Limits on short-range order in an alloy on the hexagonal lattice of chains

The infinite hexagonal lattice of chains consists of the integer points (x, y, z), with metric R² = 3x² + 3xy + 3y² + 2z². A fraction θ of the sites hold solute atoms (n = 1), and the rest host atoms (n = 0). Each symmetry class of pairs has a mean P = ⟨nᵢnⱼ⟩ and a Warren–Cowley parameter α = (P − θ²)/(θ − θ²).

class | R² | example | pairs per site
1 | 2 | (0,0,0) to (0,0,1) | 1
2 | 3 | (0,0,0) to (1,0,0) | 3
3 | 5 | (0,0,0) to (1,0,1) | 6
4 | 8 | (0,0,0) to (0,0,2) | 1

Bound α₄ from both sides, over all arrangements with (θ, α₁, α₂, α₃) = (1/6, 0.05, 0.25, 0.3), (1/6, 0.25, 0.75, 0), (1/2, −0.4, −0.3, 0.25), (1/4, 0.6, −0.1, 0.05) or (1/5, −0.1, 0.6, 0.25).

An inequality that holds in every state of a small cluster can be averaged over all the cluster's symmetry images. That makes it a linear constraint on the moments (θ, P₁, P₂, P₃, P₄) in any configuration, periodic or not. Below, a, b, c, … are the values on a cluster's sites, in order, and brackets give the classes of their pairs. Coexisting domains of periodic structures attain any weighted mean of their moments.

For (1/6, 0.05, 0.25, 0.3), P = (1 + 5α)/36.
Trivially P₁ ≥ 0, so α₁ ≥ −1/5. Let I be the pure host, with moments (0, 0, 0, 0, 0). Let II be solute atoms only where z ≡ 0 mod 3 (3-site cell, space group P6/mmm), with moments (1/3, 0, 1/3, 0, 0). The mixture (1/2) I + (1/2) II attains it.
On the pair a (0,0,0), b (0,0,1) [in class 1], L₁ = ⟨b(1−a)⟩ = θ − P₁ ≥ 0.
P₁ = θ − L₁ ≤ 1/6, so α₁ ≤ 1. Let III be the pure solute, with moments (1, 1, 1, 1, 1). The mixture (5/6) I + (1/6) III attains it.

Now fix α₁ = 0.05, so that P₁ = 5/144.
Trivially P₂ ≥ 0, so α₂ ≥ −1/5. Let IV be solute atoms only where x − y − z ≡ 0 mod 3 (3-site cell, space group R-3m), with moments (1/3, 0, 0, 1/6, 0). Let V be solute atoms only where 4x − 4y + 3z ≡ 0, 1, 3, 10 mod 12 (12-site cell, space group P6₃/mmc), with moments (1/3, 1/6, 0, 1/12, 0). The mixture (1/2) I + (7/24) IV + (5/24) V attains it.
On (0,0,0), (1,0,0) [in class 2], L₂ = ⟨b(1−a)⟩ = θ − P₂ ≥ 0.
P₂ = θ − L₂ ≤ 1/6, so α₂ ≤ 1. Let VI be solute atoms only where z ≡ 0 mod 2 (2-site cell, space group P6/mmm), with moments (1/2, 0, 1/2, 0, 1/2). The mixture (101/144) I + (19/72) VI + (5/144) III attains it.

Now fix α₂ = 0.25, so that P₁ = 5/144 and P₂ = 1/16.
Trivially P₃ ≥ 0, so α₃ ≥ −1/5. Let VII be solute atoms only where 2y + z ≡ 0 mod 4 (4-site cell, space group Immm), with moments (1/4, 0, 1/12, 0, 0). Let VIII be solute atoms only where x − y ≡ 0 mod 3 (3-site cell, space group P6/mmm), with moments (1/3, 1/3, 0, 0, 1/3). The mixture (61/144) I + (5/12) VII + (5/48) VIII + (1/18) VI attains it.
On the triangle a (0,0,0), b (0,1,0), c (1,0,1) [ab in class 2; ac, bc in 3], the integer N = a+b−c has ⟨N⟩ = θ and ⟨N²⟩ = 3θ + 2P₂ − 4P₃, so N(N−1) ≥ 0 gives L₃ = θ + P₂ − 2P₃ ≥ 0.
P₃ = (θ + P₂ − L₃)/2 ≤ 11/96, so α₃ ≤ 5/8. Let IX be solute atoms only where y + z ≡ 0 mod 2 (2-site cell, space group Immm), with moments (1/2, 0, 1/6, 1/3, 1/2). The mixture (47/72) I + (7/48) IV + (1/6) IX + (5/144) III attains it.

Now fix α₃ = 0.3, so that P₁ = 5/144, P₂ = 1/16 and P₃ = 5/72.
Trivially P₄ ≥ 0, so α₄ ≥ −1/5. Let X be solute atoms only where z ≡ 0, 1 mod 4 (4-site cell, space group P6/mmm), with moments (1/2, 1/4, 1/2, 1/4, 0). The mixture (59/108) I + (35/144) IV + (7/144) II + (5/72) V + (5/54) X attains it.
On (0,0,0), (0,0,2) [in class 4], L₄ = ⟨b(1−a)⟩ = θ − P₄ ≥ 0.
P₄ = θ − L₄ ≤ 1/6, so α₄ ≤ 1. Let XI be solute atoms only where 2x − 2y + 3z ≡ 0, 1 mod 6 (6-site cell, space group P6₃/mmc), with moments (1/3, 0, 0, 1/6, 1/3). Let XII be solute atoms only where y ≡ 0 mod 2 (2-site cell, space group Pmmm), with moments (1/2, 1/2, 1/6, 1/6, 1/2). The mixture (511/864) I + (5/18) XI + (17/216) VI + (5/144) XII + (5/288) III attains it. These bounds on α₄ span 100% of a lone pair's range, −1/5 to 1.

For (1/6, 0.25, 0.75, 0), P = (1 + 5α)/36, so P₁ = 1/16, P₂ = 19/144 and P₃ = 1/36.
On a (0,0,−1), b (0,0,0), c (1,0,0), d (0,0,1) [ab, bd in 1; bc in 2; ac, cd in 3; ad in 4], N = a−b+c+d has ⟨N⟩ = 2θ and ⟨N²⟩ = 4θ − 4P₁ − 2P₂ + 4P₃ + 2P₄, so N(N−1) ≥ 0 gives L₅ = θ − 2P₁ − P₂ + 2P₃ + P₄ ≥ 0.
P₄ = 2P₁ + P₂ + L₅ − θ − 2P₃ ≥ 5/144, so α₄ ≥ 1/20. The mixture (5/9) I + (11/48) II + (5/48) VIII + (1/9) X attains it.
P₄ = θ − L₄ ≤ 1/6, so α₄ ≤ 1. The mixture (65/96) I + (5/24) VI + (5/48) XII + (1/96) III attains it. These bounds on α₄ span 79% of a lone pair's range, −1/5 to 1. They rule out α₄ = 0.

For (1/2, −0.4, −0.3, 0.25), P = (1 + α)/4, so P₁ = 3/20, P₂ = 7/40 and P₃ = 5/16.
On (0,0,0), (0,0,1), (0,0,2) [ab, bc in 1; ac in 4], (a+b+c−1)(a+b+c−2) ≥ 0 gives L₆ = 1 − 3θ + 2P₁ + P₄ ≥ 0.
P₄ = 3θ + L₆ − 1 − 2P₁ ≥ 1/5, so α₄ ≥ −1/5. Let XIII be solute atoms only where 2y + z ≡ 0, 1 mod 4 (4-site cell, space group Immm), with moments (1/2, 1/4, 1/6, 1/4, 0). Let XIV be host atoms only where x − y − z ≡ 0 mod 3 (3-site cell, space group R-3m), with moments (2/3, 1/3, 1/3, 1/2, 1/3). The mixture (27/80) IV + (3/20) IX + (1/40) VI + (3/20) XIII + (27/80) XIV attains it.
P₄ = θ − L₄ ≤ 1/2, so α₄ ≤ 1. Let XV be host atoms only where 2x − 2y + 3z ≡ 0, 1 mod 6 (6-site cell, space group P6₃/mmc), with moments (2/3, 1/3, 1/3, 1/2, 2/3). The mixture (3/20) XI + (3/20) VIII + (9/20) IX + (9/40) XV + (1/40) III attains it. These bounds on α₄ span 60% of a lone pair's range, −1 to 1.

For (1/4, 0.6, −0.1, 0.05), P = (1 + 3α)/16, so P₁ = 7/40, P₂ = 7/160 and P₃ = 23/320.
On the sites of L₆, (a−b+c)(a−b+c−1) ≥ 0 gives L₇ = θ − 2P₁ + P₄ ≥ 0.
P₄ = 2P₁ + L₇ − θ ≥ 1/10, so α₄ ≥ 1/5. The mixture (13/40) I + (33/80) V + (33/160) VIII + (1/40) X + (1/32) III attains it.
P₄ = θ − L₄ ≤ 1/4, so α₄ ≤ 1. The mixture (59/160) I + (33/160) XI + (3/16) VIII + (1/80) VI + (9/40) XII attains it. These bounds on α₄ span 60% of a lone pair's range, −1/3 to 1. They rule out α₄ = 0.

For (1/5, −0.1, 0.6, 0.25), P = (1 + 4α)/25, so P₁ = 3/125, P₂ = 17/125 and P₃ = 2/25.
On a (0,0,−1), b (1,0,−1), c (0,1,−1), d (0,0,0), e (1,0,0), f (0,1,0), g (0,0,1), k (1,0,1), l (0,1,1), m (0,0,2), o (1,0,2), p (0,1,2), add these lines, whose means follow the arrows:
  4(d + e + f + g + k + l) → 24θ
  6(dg + ek + fl) + 4(ad + be + cf + gm + ko + lp) → 42P₁
  −4(de + df + ef + gk + gl + kl) → −24P₂
  −2(ae + af + bd + bf + cd + ce + go + gp + km + kp + lm + lo) − 3(dk + dl + eg + el + fg + fk) → −42P₃
  2(ag + bk + cl + dm + eo + fp) → 12P₄
Over 2¹² states the least sum is 0, so L₈ = 4θ + 7P₁ − 4P₂ − 7P₃ + 2P₄ ≥ 0.
P₄ = (4P₂ + 7P₃ + L₈ − 4θ − 7P₁)/2 ≥ 17/250, so α₄ ≥ 7/40. Let XVI be solute atoms only where 4x − 4y − z ≡ 0, 2, 5, 9 mod 12 (12-site cell, space group R-3m), with moments (1/3, 0, 1/12, 1/6, 1/12). The mixture (127/250) I + (12/125) XVI + (9/50) II + (3/25) IX + (12/125) X attains it.
P₄ = θ − L₄ ≤ 1/5, so α₄ ≤ 1. The mixture (76/125) I + (6/125) XI + (18/125) IX + (22/125) VI + (3/125) III attains it. These bounds on α₄ span 66% of a lone pair's range, −1/4 to 1. They rule out α₄ = 0.

The searches whose results were kept took 0.4 s, with candidate clusters and inequalities already listed.